Finite-size gap criteria for a 5-state chain with a matrix-product ground state

On an infinite chain with the states |0⟩, |1⟩, |2⟩, |3⟩, |4⟩, Ω has amplitudes ⋯A(s₁)A(s₂)⋯, where
A(0) = [[2,0,0], [0,−1,0], [0,0,1]]
A(1) = [[0,2,0], [0,0,1], [1,0,0]]
A(2) = [[0,0,2], [2,0,0], [0,3,0]]
A(3) = [[2,0,0], [0,−3,0], [0,0,1]]
A(4) = [[0,2,0], [0,0,−2], [2,0,0]]
In H = Σhᵢ, each h projects 2 adjacent sites on the kernel of their density matrix in Ω. Bound the bulk gap Δ.

All bounds are rounded outwards (lower ones down, upper ones up). The percentage width comes from the printed bounds, as does the percentage after “at least”, which is rounded down.

The entries of A(s₁)A(s₂) give the 2-site states that occur in Ω:
(1,1): 4|00⟩ + 4|03⟩ + 4|12⟩ + 2|21⟩ + 4|24⟩ + 4|30⟩ + 4|33⟩ + 4|42⟩
(1,2): 4|01⟩ + 4|04⟩ − 2|10⟩ − 6|13⟩ + 6|22⟩ + 4|31⟩ + 4|34⟩ − 2|40⟩ − 6|43⟩
(1,3): 4|02⟩ + 2|11⟩ − 4|14⟩ + 2|20⟩ + 2|23⟩ + 4|32⟩ + 2|41⟩ − 4|44⟩
(2,1): −2|02⟩ + |11⟩ + 2|14⟩ + 4|20⟩ + 4|23⟩ − 6|32⟩ − 2|41⟩ − 4|44⟩
(2,2): |00⟩ + 3|03⟩ + 3|12⟩ + 4|21⟩ + 4|24⟩ + 3|30⟩ + 9|33⟩ − 6|42⟩
(2,3): −|01⟩ + 2|04⟩ + |10⟩ + |13⟩ + 4|22⟩ − 3|31⟩ + 6|34⟩ − 2|40⟩ − 2|43⟩
(3,1): |01⟩ + 2|04⟩ + 2|10⟩ + 2|13⟩ + 6|22⟩ + |31⟩ + 2|34⟩ + 4|40⟩ + 4|43⟩
(3,2): 3|02⟩ + 2|11⟩ + 2|14⟩ − 3|20⟩ − 9|23⟩ + 3|32⟩ + 4|41⟩ + 4|44⟩
(3,3): |00⟩ + |03⟩ + 2|12⟩ + 3|21⟩ − 6|24⟩ + |30⟩ + |33⟩ + 4|42⟩
They span 9 of 25 dimensions. Products of length 2 span all 3×3 matrices and 3 sites have exactly 9 zero-energy states. So on any longer stretch those differ only by their end indices, and Ω is the infinite chain's only one. The range of h is the orthogonal complement, spanned by these vectors:
|03⟩ − |30⟩; 2|03⟩ − 2|12⟩ − 2|21⟩ − |24⟩ + |30⟩ + |33⟩; 3|00⟩ − 2|03⟩ − 2|30⟩ + |33⟩; |00⟩ + |03⟩ − 2|12⟩ + 2|21⟩ + 2|30⟩ − 2|33⟩ − |42⟩; |03⟩ + 4|12⟩ − 2|21⟩ − |24⟩ + |30⟩ − 2|33⟩ − 2|42⟩
|10⟩ − |13⟩ − |40⟩ + |43⟩; |10⟩ − |13⟩ − |22⟩ + |34⟩ + |40⟩; 2|01⟩ + |04⟩ − 2|31⟩ − |34⟩; 2|01⟩ − 2|04⟩ − |10⟩ + |13⟩ + |34⟩; |01⟩ + 2|04⟩ + 2|13⟩ − |22⟩ + |31⟩ − |40⟩; |04⟩ − 3|10⟩ − |13⟩ − 2|31⟩ + |40⟩ + |43⟩
|02⟩ + |20⟩ − |41⟩ + |44⟩; |02⟩ − 2|11⟩ − |14⟩ + |20⟩ − |23⟩ − |32⟩; |02⟩ + 2|11⟩ − |14⟩ − 2|20⟩ − |32⟩ − 2|41⟩; |02⟩ + 2|14⟩ − 2|20⟩ + |32⟩ − 2|41⟩ − 2|44⟩; 2|02⟩ − 2|20⟩ + 2|23⟩ − 2|32⟩ + 2|41⟩ + |44⟩

H² is H plus anticommutators, and only those of overlapping terms can be negative. Projectors obey {h₁,h₂} ≥ −c(h₁ + h₂), where c² is the largest eigenvalue x < 1 of h₁h₂. Its distinct blocks with such an x above 0:
On the 41 states connected to |000⟩ h₁ and h₂ have ranks 26 and 26; x = 0.8091
On the 42 states connected to |001⟩ h₁ and h₂ have ranks 27 and 27; x = 0.8141
On the 42 states connected to |002⟩ h₁ and h₂ have ranks 27 and 27; x = 0.8393
So c ≤ 0.917: H² ≥ (1 − 2c)H has coefficient −0.834 and fails.

Finite-size criteria. Let εₘ be the least nonzero level of m consecutive terms. Here ε₃ ≥ 0.0699, so for weights wⱼ the translates of (Σwⱼhⱼ)² sum to at least ε₃(Σwⱼ)²H/3, by Cauchy–Schwarz. That sum counts the products of terms n apart with weight qₙ = Σwⱼwⱼ₊ₙ. Compared with q₁H², it lacks only products of commuting terms, which are ≥ 0, and h² = h bounds its excess.
Knabe's flat weights: w = (1, 1, 1), q = (3, 2, 1), so 2H² + H ≥ (3²/3)·0.0699H, which is empty unless ε₃ > 1/3.
Gosset and Mozgunov's j(m + 1 − j): w = (3, 4, 3), q = (34, 24, 9), so 24H² + 10H ≥ (10²/3)·0.0699H, which is empty unless ε₃ > 3/10.

The transfer map E(X) = ΣA(s)XA(s)ᵀ is [[8,8,4], [4,10,5], [5,9,2]] on X₁₁,X₂₂,X₃₃ and [[−8,−2,4], [6,−4,−3], [6,6,4]] on X₁₂,X₂₃,X₃₁ (likewise transposed). From (x³ + 8x² − 10x − 308)²(x³ − 20x² + 19x + 120) = 0 its top eigenvalue is λ = 18.63, with left eigenvector L = diag(1, 1.714, 0.7557) and right R = diag(1, 0.9280, 0.8027). The next in modulus is 7.68e^(±0.83πi), so the correlation length is 1.13.

One site has density matrix [[0.104,0,0,0.157,0], [0,0.098,0,0,0.041], [0,0,0.275,0,0], [0.157,0,0,0.318,0], [0,0.041,0,0,0.205]]. A single mode Σₓe^(ikx)(Oₓ − ⟨O⟩)Ω is orthogonal to Ω, so Δ is at most its energy f/S, where f and S are the Fourier sums over all x of ⟨O₀†HOₓ⟩ and of the connected Cₓ = ⟨O₀†Oₓ⟩. Cₓ and S come from unrounded values. The 9 best distinct bounds from the |s⟩⟨t| (all of these have ⟨O⟩ = 0), with k the best multiple of π/2 or π/3 for each O:
O | C₀, C₁, C₂ | f | k | S | Δ ≤
|1⟩⟨3| | 0.318, −0.0224, 0.0197 | 0.394 + 0.0902 cos k | π | 0.436 | 0.697
|2⟩⟨0| | 0.104, −0.0123, 0.00929 | 0.08568 + 0.0007870 cos k | π | 0.1507 | 0.564
|2⟩⟨1| | 0.0981, 0.0277, 0.00496 | 0.0709 + 0.0115 cos k | 0 | 0.168 | 0.491
|2⟩⟨3| | 0.318, −0.0483, 0.00637 | 0.2263 − 0.006876 cos k | π | 0.4062 | 0.575
|2⟩⟨4| | 0.205, −0.0331, −0.0102 | 0.1632 − 0.02558 cos k | 2π/3 | 0.2538 | 0.694
|3⟩⟨1| | 0.0981, −0.0224, 0.0197 | 0.0904 − 0.00861 cos k | π | 0.216 | 0.459
|3⟩⟨4| | 0.205, −0.0295, −0.00903 | 0.2029 − 0.006383 cos k | 2π/3 | 0.2680 | 0.769
|4⟩⟨0| | 0.104, −0.00620, 0.00347 | 0.08605 + 0.006765 cos k | π | 0.1215 | 0.653
|4⟩⟨3| | 0.318, −0.0295, −0.00903 | 0.253 + 0.0198 cos k | 2π/3 | 0.380 | 0.640
Optimizing a plane wave of one tensor B that replaces the A's on 1, 2, 3 sites (36, 180, 900 parameters, 5 s) gives Δ ≤ 0.0637, 0.0520, 0.0510 at k = π.

The lower bounds from each length follow, but no length makes a finite-size criterion positive. A semidefinite program also finds a γ for which H² − γH splits into positive m-term pieces and positive distant products, so Δ ≥ γ.
m | largest matrix | εₘ ≥ | unknowns in the program | γ | seconds
2 | 42 | 0.0838 | 51 | fails (≈ −0.49) | 0.06
3 | 209 | 0.0699 | 2301 | 0.00931 | 6

So 0.00931 ≤ Δ ≤ 0.0510, a width of 82% of the upper bound. The level ε₃ exceeds Δ by at least 37%.